Bounds on the charge dispersion of a superconducting island with Josephson energy −8 cos φ + 1.6 cos 3φ + 1.6 cos 6φ

A superconducting island has H = 4(n − g)² + V in units of its charging energy e²/2C, with V = −8 cos φ + 1.6 cos 3φ + 1.6 cos 6φ. The phase φ has period 2π, and n = −i d/dφ counts Cooper pairs, with no cut-off. The offset charge is g. Bound the charge dispersion, Δ, which is the ground energy at g = ½ minus that at g = 0.

Bounds, including derived ones, are rounded outwards (lower ones down, upper ones up). The relative width of Δ's interval comes from the printed numbers.

Gauging g away makes ψ periodic at g = 0 and antiperiodic at g = ½. Let E₀ be the lowest periodic level, and E₊ and E₋ the lowest even and odd antiperiodic ones, so that Δ = min(E₊, E₋) − E₀. In z = cos φ, V = 51.2z⁶ − 76.8z⁴ + 6.4z³ + 28.8z² − 12.8z − 1.6. Each of these states has the sign of a known function G, so μₜ = ∫zᵗ Gψ dφ are moments of a positive measure (Handy and Bessis). Write (H − E)Gh = GR, with primes for d/dz. Then ∫GRψ = 0 for h = zᵗ is their recursion, and their Hankel minors are nonnegative.
For E₀, with G = 1 and μ₀ = 1:
  R = (4z² − 4)h″ + 4zh′ + (51.2z⁶ − 76.8z⁴ + 6.4z³ + 28.8z² − 12.8z − 1.6 − E)h
  51.2μₜ₊₆ − 76.8μₜ₊₄ + 6.4μₜ₊₃ + 28.8μₜ₊₂ − 12.8μₜ₊₁ + [0.8(5t² − 2) − E]μₜ − 4t(t − 1)μₜ₋₂ = 0
  μ₆ = (8 + 5E + 64μ₁ − 144μ₂ − 32μ₃ + 384μ₄)/256
  μ₇ = (−12μ₁ + 5Eμ₁ + 64μ₂ − 144μ₃ − 32μ₄ + 384μ₅)/256
  μ₈ = (104 + 15E + 192μ₁ − 576μ₂ + 10Eμ₂ + 32μ₃ + 864μ₄ − 64μ₅)/512
  μ₄μ₆ − μ₅² = (8μ₄ + 5Eμ₄ + 64μ₁μ₄ − 144μ₂μ₄ − 32μ₃μ₄ + 384μ₄² − 256μ₅²)/256 ≥ 0
For E₊, with G = cos(φ/2) and μ₀ = 1:
  R = (4z² − 4)h″ + (8z − 4)h′ + (51.2z⁶ − 76.8z⁴ + 6.4z³ + 28.8z² − 12.8z − 0.6 − E)h
  51.2μₜ₊₆ − 76.8μₜ₊₄ + 6.4μₜ₊₃ + 28.8μₜ₊₂ − 12.8μₜ₊₁ + [0.2(20t² + 20t − 3) − E]μₜ − 4tμₜ₋₁ − 4t(t − 1)μₜ₋₂ = 0
  μ₆ = (3 + 5E + 64μ₁ − 144μ₂ − 32μ₃ + 384μ₄)/256
  μ₇ = (20 − 37μ₁ + 5Eμ₁ + 64μ₂ − 144μ₃ − 32μ₄ + 384μ₅)/256
  μ₈ = (89 + 15E + 272μ₁ − 666μ₂ + 10Eμ₂ + 32μ₃ + 864μ₄ − 64μ₅)/512
  μ₄μ₆ − μ₅² = (3μ₄ + 5Eμ₄ + 64μ₁μ₄ − 144μ₂μ₄ − 32μ₃μ₄ + 384μ₄² − 256μ₅²)/256 ≥ 0
For E₋, with G = sin(φ/2) and μ₀ = 1:
  R = (4z² − 4)h″ + (8z + 4)h′ + (51.2z⁶ − 76.8z⁴ + 6.4z³ + 28.8z² − 12.8z − 0.6 − E)h
  51.2μₜ₊₆ − 76.8μₜ₊₄ + 6.4μₜ₊₃ + 28.8μₜ₊₂ − 12.8μₜ₊₁ + [0.2(20t² + 20t − 3) − E]μₜ + 4tμₜ₋₁ − 4t(t − 1)μₜ₋₂ = 0
  μ₆ = (3 + 5E + 64μ₁ − 144μ₂ − 32μ₃ + 384μ₄)/256
  μ₇ = (−20 − 37μ₁ + 5Eμ₁ + 64μ₂ − 144μ₃ − 32μ₄ + 384μ₅)/256
  μ₈ = (89 + 15E + 112μ₁ − 666μ₂ + 10Eμ₂ + 32μ₃ + 864μ₄ − 64μ₅)/512
  μ₄μ₆ − μ₅² = (3μ₄ + 5Eμ₄ + 64μ₁μ₄ − 144μ₂μ₄ − 32μ₃μ₄ + 384μ₄² − 256μ₅²)/256 ≥ 0

An h with R > 0 contradicts this, and so excludes E. For G = 1 and E = −3.5,
  h = z⁶ − z⁴ − 0.4z² − 2.5z − 1.5
  h′ = 6z⁵ − 4z³ − 0.8z − 2.5
  h″ = 30z⁴ − 12z² − 0.8
  R = 51.2z¹² − 128z¹⁰ + 6.4z⁹ + 85.12z⁸ − 147.2z⁷ + 71.02z⁶ + 202.24z⁵ − 98.22z⁴ − 76.48z³ + 29.64z² + 4.45z + 0.35
R is positive for −1 < z < 1, with minimum 0.18 at z ≈ 0.617. Here h changes sign at z ≈ −0.743. Kept only where h < 0, so that hR < 0, the test function is a trial state of energy below E, so E₀ < −3.5.
For G = cos(φ/2) and E = −4.4,
  h = −z⁶ + 1.3z⁴ − 0.4z³ + 0.13z² + 1.3z + 1.88
  h′ = −6z⁵ + 5.2z³ − 1.2z² + 0.26z + 1.3
  h″ = −30z⁴ + 15.6z² − 2.4z + 0.26
  R = −51.2z¹² + 143.36z¹⁰ − 26.88z⁹ − 121.984z⁸ + 118.4z⁷ − 50.648z⁶ − 103.168z⁵ + 101.74z⁴ + 6.288z³ − 16.482z² − 0.164z + 0.904
R is positive for −1 < z < 1, with minimum 0.038 at z ≈ 0.360. As h > 0 too, the local energy E + R/h exceeds E, and E₊ > −4.4 (Barta).
The table has the best bounds found as more moments are used, each with an exactly checked h. Diagonalization guides the search for E.

moments up to | E₀ | E₊ | E₋ | Δ | seconds
z⁶ | [−8.6, 8.1] | [−7.6, 9.1] | [−7.6, 9.1] | ≤ 17.7 | 0.07
z⁸ | [−6.0, −1.9] | [−6.0, −2.3] | [0.5, 4.8] | ≤ 3.7 | 0.07
z¹⁰ | [−5.9, −2.5] | [−5.8, −2.6] | [0.6, 3.4] | ≤ 3.3 | 0.08
z¹² | [−4.60, −3.6] | [−4.35, −4.02] | [1.3, 2.8] | ≤ 0.58 | 0.1
z¹⁶ | [−4.207, −4.186] | [−4.181, −4.164] | [1.899, 1.912] | [0.005, 0.043] | 0.2
z²⁰ | [−4.19658, −4.19645] | [−4.173159, −4.173073] | [1.905524, 1.905546] | [0.023291, 0.023507] | 0.3
z²⁴ | [−4.1965207, −4.1965166] | [−4.1731155, −4.1731143] | [1.9055321, 1.9055371] | [0.0234011, 0.0234064] | 0.5

The last interval for Δ has a width of 2.3×10⁻⁴ times its midpoint. At g = ½ the ground state is even about φ = 0 in this gauge, and the first excitation energy lies in [6.0786464, 6.0786526].

The same method gives Δ as the capacitance is scaled, with V and the unit of energy kept.

factor | Δ
0.5 | [0.252315, 0.252380]
1 | [0.0234011, 0.0234064]
2 | [0.00089126, 0.00089150]
3 | [0.0000772851, 0.0000772891]